Delsarte–Yudin and Cohn–Woo three-point bounds for 43 particles on the sphere S⁴ with the logarithmic repulsion −ln r

N = 43 classical particles lie on the unit sphere in ℝ⁵, and r is the chord between two. The energy E sums −ln r over all 903 pairs, and E₀ is its minimum.

Bounds are rounded outwards (lower ones down, upper ones up). The percentages that pairs and triples leave or close come from the printed bounds.

With t = x·y = 1 − r²/2, a pair has f(t) = −½ ln(2 − 2t). The zonal polynomials of S⁴ are P₁ = t, P₂ = (5t² − 1)/4, P₃ = (7t³ − 3t)/4, P₄ = (21t⁴ − 14t² + 1)/8, P₅ = (33t⁵ − 30t³ + 5t)/8, P₆ = (429t⁶ − 495t⁴ + 135t² − 5)/64, … By the addition theorem, each structure factor S_k = 1 + (2/43) Σ_pairs P_k(t) is a sum of squares. For h = Σ c_k P_k,
E = 924.5 c₀ − 21.5 h(1) + Σ_pairs (f − h) + 21.5 Σ_(k≥1) c_k S_k,
so E₀ ≥ 924.5 c₀ − 21.5 h(1) if h ≤ f and c₁, c₂, … ≥ 0.

Where should h touch f? The uniform moments are ⟨t^j⟩ = 0, 1/5, 0, 3/35, 0, 1/21, … If S₁ to S_m vanished, a particle's 42 partners would have Σ t^j = 43⟨t^j⟩ − 1 = −1, 38/5, −1, 94/35, −1, 22/21, … up to j = m. Rule m, the Gauss or Radau quadrature for these sums, puts w partners at each root t of a polynomial. As f's derivatives are nonnegative, its Hermite interpolant there is an h ≤ f. Each has c_k ≥ 0, and proves E₀ ≥ 21.5 Σ w f. The last column is the rule's own 1 + Σ w P_(m+1)(t), which no real configuration can make negative. All entries are calculated from the unrounded t and w.
m | polynomial | t (w) | f(t) | lower bound | S_(m+1)
1 | 42t + 1 | −0.024 (42) | −0.3583 | −323.6 | −9.5
2 | (t + 1)(205t − 33) | −1 (6.68), 0.161 (35.32) | −0.6931, −0.2588 | −296.2 | −9.7
3 | 185t² + 20t − 33 | −0.480 (19.51), 0.372 (22.49) | −0.5425, −0.1142 | −282.77 | −3.2
4 | (t + 1)(231t² − 26t − 33) | −1 (1.77), −0.326 (22.08), 0.438 (18.16) | −0.6931, −0.4876, −0.05808 | −280.439 | −2.3
5 | 161t³ + 70t² − 49t − 10 | −0.734 (6.45), −0.177 (20.2), 0.477 (15.35) | −0.6218, −0.4283, −0.02269 | −279.706 | 0.95
At m = 6 the rule needs w = −6.0 at t = −1. Rule 5 has S₇ = 3.9, S₈ = 0.90, S₉ = −1.1, S₁₀ = 1.2, S₁₁ = 1.3. Imposing S_k ≥ 0 up to k = 20 gives −279.649.

For an explicit h of degree 5, round the nodes to −0.7, −0.7, −0.2, −0.2, 0.5, 0.5 (doubled where h is tangent). Calculated unrounded and shown to 6 decimals, f's divided differences are
order 0: −0.611888, −0.611888, −0.437734, −0.437734, 0, 0
order 1: 0.294118, 0.348307, 0.416667, 0.625335, 1
order 2: 0.108378, 0.13672, 0.298097, 0.535236
order 3: 0.056684, 0.134481, 0.338769
order 4: 0.064831, 0.17024
order 5: 0.087841
h = −0.611888 + 0.294118(t + 0.7) + 0.108378(t + 0.7)² + 0.056684(t + 0.7)²(t + 0.2) + 0.064831(t + 0.7)²(t + 0.2)² + 0.087841(t + 0.7)²(t + 0.2)²(t − 0.5)
= −0.346935 + 0.496485t + 0.244001t² + 0.19007t³ + 0.179024t⁴ + 0.087841t⁵
= −0.28279 + 0.598858 P₁ + 0.29068 P₂ + 0.154243 P₃ + 0.0682 P₄ + 0.021295 P₅.
Here f − h = (t + 0.7)²(t + 0.2)²(t − 0.5)² f⁽⁶⁾(ξ)/720 ≥ 0, h(1) = 0.8505 and E₀ ≥ −279.73.

Could real particles follow rule 5? Call its shells A, B, C. The polynomials ℓ_a = Σ ℓ_ak P_k that are 1 on shell a and 0 on the others are 0.1712 − 0.4441 P₁ + 1.1869 P₂, 0.4119 − 0.7066 P₁ − 2.1967 P₂, 0.4169 + 1.1507 P₁ + 1.0098 P₂. Sums of their products would be uniform averages, so a pair in shell c, at t, would carry 43 Σ ℓ_ak ℓ_bk P_k(t)/n_k − ℓ_a(1)δ_bc − ℓ_b(1)δ_ac triangles with the other sides a and b, where n_k = 1, 5, 14 counts harmonics. The table uses the unrounded t and ℓ, and takes each triangle on one of its sides.
ab on c | Gram determinant | count
AA on A | −1.408 | 0.02
AB on A | −0.301 | 0.15
AC on A | 0.209 | 5.277
BB on A | 0.352 | 10.423
BC on A | 0.326 | 9.631
CC on A | −0.327 | 0.442
BB on B | 0.894 | 8.395
BC on B | 0.74 | 7.483
CC on B | 0.433 | 4.793
CC on C | 0.535 | 7.855
The count is positive, although a negative determinant forbids the triangle, for AA on A, AB on A and CC on A.

For three distinct particles x, y, z let u = x·y, v = x·z, p = y·z − uv and q = (1 − u²)(1 − v²). The zonal polynomials of the azimuths about x become Q₀ = 1, Q₁ = p, Q₂ = (4p² − q)/3, Q₃ = 2p³ − pq, Q₄ = (16p⁴ − 12p²q + q²)/5, Q₅ = (16p⁵ − 16p³q + 3pq²)/3, … Averaged over triples, M_k[i, j] = 41⟨u^i v^j Q_k⟩ + ⟨u^(i+j) (1 − u²)^k⟩ is positive semidefinite, by the same addition theorem, and the Gram determinant requires q ≥ p². A semidefinite program adds this up to total degree D, and interval arithmetic verifies its bound.
D | moments | nearest shells t (w) with w > 0.06, uncertified | lower bound | seconds
10 | 66 | −0.78 (4.6), −0.4 (7.6), −0.1 (15), 0.48 (14.8) | no gain | 0.9
12 | 101 | −0.78 (4.7), −0.39 (7.9), −0.1 (14.3), 0.02 (0.3), 0.48 (14.7) | −279.648 | 3.4
14 | 146 | …, −0.52 (1.7), −0.32 (8.4), −0.08 (12.5), 0.34 (0.8), 0.49 (14.1) | −279.635 | 9.3
16 | 203 | …, −0.36 (7.6), −0.17 (9), 0.01 (5.9), 0.37 (0.7), 0.49 (13.9) | −279.619 | 32

The best of 1000 numerical descents has, numerically, 22 kinds of site, with t from −0.915 to 0.622. Its verified energy gives −279.619 ≤ E₀ ≤ −279.459. Random positions average −249.66, so the correlation energy (the amount that the upper bound saves) is 29.80. Pairs alone leave 0.64% of the correlation energy. Triples close 0% of that at D = 10, 0.5% at D = 12, 7.4% at D = 14 and 15.8% at D = 16, leaving 0.54%.

At D = 16 the gain over pairs (uncertified) falls to 91% without M₀, 20% without M₁, 26% without M₂, 26% without M₃, 74% without M₄ and 51% without M₅. It stays above 95% without q ≥ p². These tests don't cover the other constraints. S₁ to S₉ are 0, 0, 0, 0.0028, 0, 1.4, 3.1, 0.72, 0.099 in the relaxed optimum (where 0 means under 10⁻⁴) and 0, 0.00017, 0.0021, 0.016, 0.038, 1.7, 2.6, 0.63, 0.42 in the trial. On the trial, the certificate's slack comes from penalized triangles (24%), M₅ (16%), M₂ (16%), M₃ (15%), M₄ (10%), M₁ (6%), M₀ (6%) and smaller terms (7%). No pair's slack can exceed the gap, so interval bounds on it show that a ground state has every r ≥ 0.26.